A lower bound worked in full for H₂GeB with Ge–H1 at 2.3 Å, (3e, 3o)

The model geometry is Cs, with these bond lengths in Å: B–Ge 2.02; each Ge–H 1.56. Angles: H1–Ge–H2 106°, H1–Ge–B 107°. From there Ge–H1 is set to 2.3 Å, the pieces moving rigidly. H is the Coulomb Hamiltonian of 3 electrons in the 3 natural orbitals of a doublet CASSCF/cc-pVDZ solution, with 18 inner orbitals kept full.

Orbitals (main atomic weights):
1: σ(Ge–H1); H1 1s 52%, Ge 4p 39%
2: on B; B 2p 69%, Ge 4p 14%
3: σ*(Ge–H1); H1 1s 46%, Ge 4p 35%

With E_pq = Σ_σ a†_pσ a_qσ, and leaving out the constant energy of the nuclei and inner orbitals, H = Σ h_pq E_pq + ½ Σ (pq|rs)(E_pq E_rs − δ_qr E_ps). The integrals below, rounded to whole millihartrees (mEh), define this finite model, whose lower bounds say nothing about the continuum. Those not related to them by permutation symmetry are zero.
h₁₁ = −939, h₂₂ = −777, h₃₃ = −743, h₁₂ = 7, h₁₃ = −42, h₂₃ = 10
(11|11) = 390, (22|22) = 428, (33|33) = 389, (11|22) = 195, (11|33) = 379, (22|33) = 213
(12|12) = 4, (13|13) = 131, (23|23) = 7
(11|12) = −8, (11|13) = 88, (11|23) = −10, (12|13) = −9, (12|22) = 2, (12|23) = −4, (12|33) = −8, (13|22) = −50, (13|23) = −7, (13|33) = 83, (22|23) = 10, (23|33) = −8

Enclose its lowest doublet energy E by a trial state and a certificate short enough to check.

Energy bounds are rounded outwards (lower ones down, upper ones up), and floors on eigenvalues and the certificate's constant are rounded down. Gaps come from the printed energies.

The determinant Φ with occupations |210⟩ has E₀ = 2h₁₁ + h₂₂ + (11|11) + 2(11|22) − (12|12) = −1879. These orthogonal functions have its spin:
E₃₁²Φ/2, with coupling to Φ (13|13) = 131, lies −2h₁₁ + 2h₃₃ − (11|11) + (33|33) − 2(11|22) + 2(22|33) + (12|12) − (23|23) = 424 above it
On Φ and these, H − E₀ has the lower triangle [0; 131, 424]. The coefficients 1, −0.28 give E ≤ −1879 − 40.1184/1.0784 ≤ −1916.20. Full CI, which is numerically exact, gives E ≤ −1916.982, so the correlation energy E₀ − E is 37.982 mEh.

On 3 electrons, H is a sum over pairs of K = (h + h′)/2 + v, where h and h′ act on the pair's two electrons and v is their repulsion. A doublet has on average 1.5 singlet and 1.5 triplet pairs. Each costs at least K's lowest eigenvalue for its spin (the D condition). The normalized pair 11 has 2×(−939)/2 + 390 = −549.0, and 12 has (−939 − 777)/2 + 195 ± 4. Here are K's blocks, as rounded lower triangles, each with a floor on its eigenvalues that was proved by exact elimination.
Singlet 11, 12, 13, 22, 23, 33: [−549.0; −6.4, −659.0; 94.8, −14.0, −331.0; 4.0, 7.8, −5.7, −349.0; −12.7, −75.0, −11.5, 21.2, −540.0; 131.0, −9.9, 87.7, 7.0, −4.2, −354.0] ≥ −697.3
Triplet 12, 13, 23: [−667.0; 4.0, −593.0; 67.0, 2.5, −554.0] ≥ −698.3
So E ≥ −1.5×697.3 − 1.5×698.3 = −2093.4, a gap of 464% of the correlation energy.

Holes give the Q condition. The full shell has the Fock elements F₁₁ = −939 + 390 + 2×195 − 4 + 2×379 − 131 = 464, F₂₂ = −777 + 428 + 2×195 − 4 + 2×213 − 7 = 456, F₃₃ = −743 + 389 + 2×379 − 131 + 2×213 − 7 = 692, F₁₂ = −8, F₁₃ = 33 and F₂₃ = 1, and the energy tr(h + F) = −847. Its 3 holes have −F for h and the same repulsion, and form 1.5 singlet and 1.5 triplet pairs.
Singlet 11, 12, 13, 22, 23, 33: [−74.0; −5.7, −261.0; 101.1, −19.5, −68.0; 4.0, 8.5, −5.7, −28.0; −12.7, −70.5, −11.0, 13.4, −354.0; 131.0, −9.9, 94.0, 7.0, −12.0, −303.0] ≥ −395.8
Triplet 12, 13, 23: [−269.0; −1.5, −330.0; 62.5, 3.0, −368.0] ≥ −398.4
So E ≥ −847 − 1.5×395.8 − 1.5×398.4 = −2038.3, a gap of 319%.

Subtracting squares first does better. Let γ_pq = ⟨E_pq⟩ and Γ_pq,rs = Σ_στ ⟨a†_pσ a†_qτ a_sτ a_rσ⟩ = Γ_qp,sr = Γ_rs,pq in a real state, so that ⟨H⟩ = Σ h_pq γ_pq + ½ Σ (pr|qs) Γ_pq,rs. ‖B‖² is ⟨B†B⟩ summed over any spin components, P†_pq = a†_p↑a†_q↓ + a†_q↑a†_p↓ (one term if p = q), and σ_pq = a†_p σ a_q with Pauli's matrices.
s₁ = ‖P†₁₁ + 0.75P†₁₃ + 0.29P†₃₃ − 0.05P†₁₂‖² = 2.2141 − 1.565γ₁₁ − 0.0025γ₂₂ − 0.6466γ₃₃ + 0.1γ₁₂ − 1.935γ₁₃ + 0.075γ₂₃ + 0.5Γ₁₁,₁₁ + 0.0025Γ₁₂,₁₂ + 0.0025Γ₁₂,₂₁ + 0.5625Γ₁₃,₁₃ + 0.5625Γ₁₃,₃₁ + 0.04205Γ₃₃,₃₃ − 0.1Γ₁₁,₁₂ + 1.5Γ₁₁,₁₃ + 0.29Γ₁₁,₃₃ − 0.075Γ₁₂,₁₃ − 0.075Γ₁₂,₃₁ − 0.029Γ₁₂,₃₃ + 0.435Γ₁₃,₃₃
s₂ = ‖P†₂₂‖² = 1 − γ₂₂ + 0.5Γ₂₂,₂₂
s₃ = ‖σ₁₃ − 0.28σ₃₁ + 0.08σ₂₂ + 0.07σ₂₁‖² = 0.2499γ₁₁ + 0.0192γ₂₂ + 3γ₃₃ + 0.0336γ₁₂ − 0.0098Γ₁₂,₁₂ − 0.0049Γ₁₂,₂₁ − 2.1568Γ₁₃,₁₃ − 1.0784Γ₁₃,₃₁ − 0.0192Γ₂₂,₂₂ − 0.42Γ₁₁,₂₃ + 1.68Γ₁₁,₃₃ + 0.0784Γ₁₂,₁₃ − 0.0336Γ₁₂,₂₂ − 0.2304Γ₁₂,₂₃ + 0.0392Γ₁₂,₃₁ − 0.1152Γ₁₂,₃₂

In ⟨H⟩ − 142.6s₁ − 133.2s₂ − 34.4s₃, these coefficients change:
constant: −2.2141×142.6 − 133.2 ≥ −448.94
γ₁₁: −939 + 1.565×142.6 − 0.2499×34.4 ≈ −724.43
γ₂₂: −777 + 0.0025×142.6 + 133.2 − 0.0192×34.4 ≈ −644.1
γ₃₃: −743 + 0.6466×142.6 − 3×34.4 ≈ −753.99
γ₁₂: 14 − 0.1×142.6 − 0.0336×34.4 ≈ −1.42
γ₁₃: −84 + 1.935×142.6 ≈ 191.93
γ₂₃: 20 − 0.075×142.6 ≈ 9.31
Γ₁₁,₁₁: 195 − 0.5×142.6 = 123.7
Γ₁₂,₁₂: 195 − 0.0025×142.6 + 0.0098×34.4 ≈ 194.98
Γ₁₂,₂₁: 4 − 0.0025×142.6 + 0.0049×34.4 ≈ 3.81
Γ₁₃,₁₃: 379 − 0.5625×142.6 + 2.1568×34.4 ≈ 372.98
Γ₁₃,₃₁: 131 − 0.5625×142.6 + 1.0784×34.4 ≈ 87.88
Γ₂₂,₂₂: 214 − 0.5×133.2 + 0.0192×34.4 ≈ 148.06
Γ₃₃,₃₃: 194.5 − 0.04205×142.6 ≈ 188.5
Γ₁₁,₁₂: −16 + 0.1×142.6 = −1.74
Γ₁₁,₁₃: 176 − 1.5×142.6 = −37.9
Γ₁₁,₂₃: −18 + 0.42×34.4 ≈ −3.55
Γ₁₁,₃₃: 131 − 0.29×142.6 − 1.68×34.4 ≈ 31.85
Γ₁₂,₁₃: −20 + 0.075×142.6 − 0.0784×34.4 ≈ −12
Γ₁₂,₂₂: 4 + 0.0336×34.4 ≈ 5.16
Γ₁₂,₂₃: −8 + 0.2304×34.4 ≈ −0.07
Γ₁₂,₃₁: −18 + 0.075×142.6 − 0.0392×34.4 ≈ −8.65
Γ₁₂,₃₂: −100 + 0.1152×34.4 ≈ −96.04
Γ₁₂,₃₃: −14 + 0.029×142.6 ≈ −9.86
Γ₁₃,₃₃: 166 − 0.435×142.6 ≈ 103.97
Sharing each, unrounded, among its equal moments gives new integrals, and a new K.
Singlet 11, 12, 13, 22, 23, 33: [−477.03; −1.73, −485.47; 41.06, −8.00, −278.35; 4.00, 3.15, −5.66, −347.98; −2.51, −0.07, −15.35, 17.43, −479.05; 31.85, −6.98, 141.38, 7.00, −8.02, −376.99] ≥ −486.48
Triplet 12, 13, 23: [−493.10; 0.65, −454.11; 0.00, −1.35, −493.05] ≥ −493.13
So E ≥ −448.94 − 1.5×486.48 − 1.5×493.13 ≥ −1918.36, a gap of 3.6%, and with the short trial state −1918.36 ≤ E ≤ −1916.20.

What each square buys, with the weights optimized afresh each time:
square | E ≥ with those up to it | E ≥ with all but it
s₁ | −1971.3 | −2024.1
s₂ | −1930.9 | −1971.3
s₃ | −1918.4 | −1930.9

A semidefinite program over all squares of aa, a†a† and a†a (DQG) certifies −1917.226 (a gap of 0.64%, in 0.02 s). Adding T1 and T2′, the sums of two squares of cubic operators whose three-electron terms cancel, gives −1916.983 (exact but for rounding).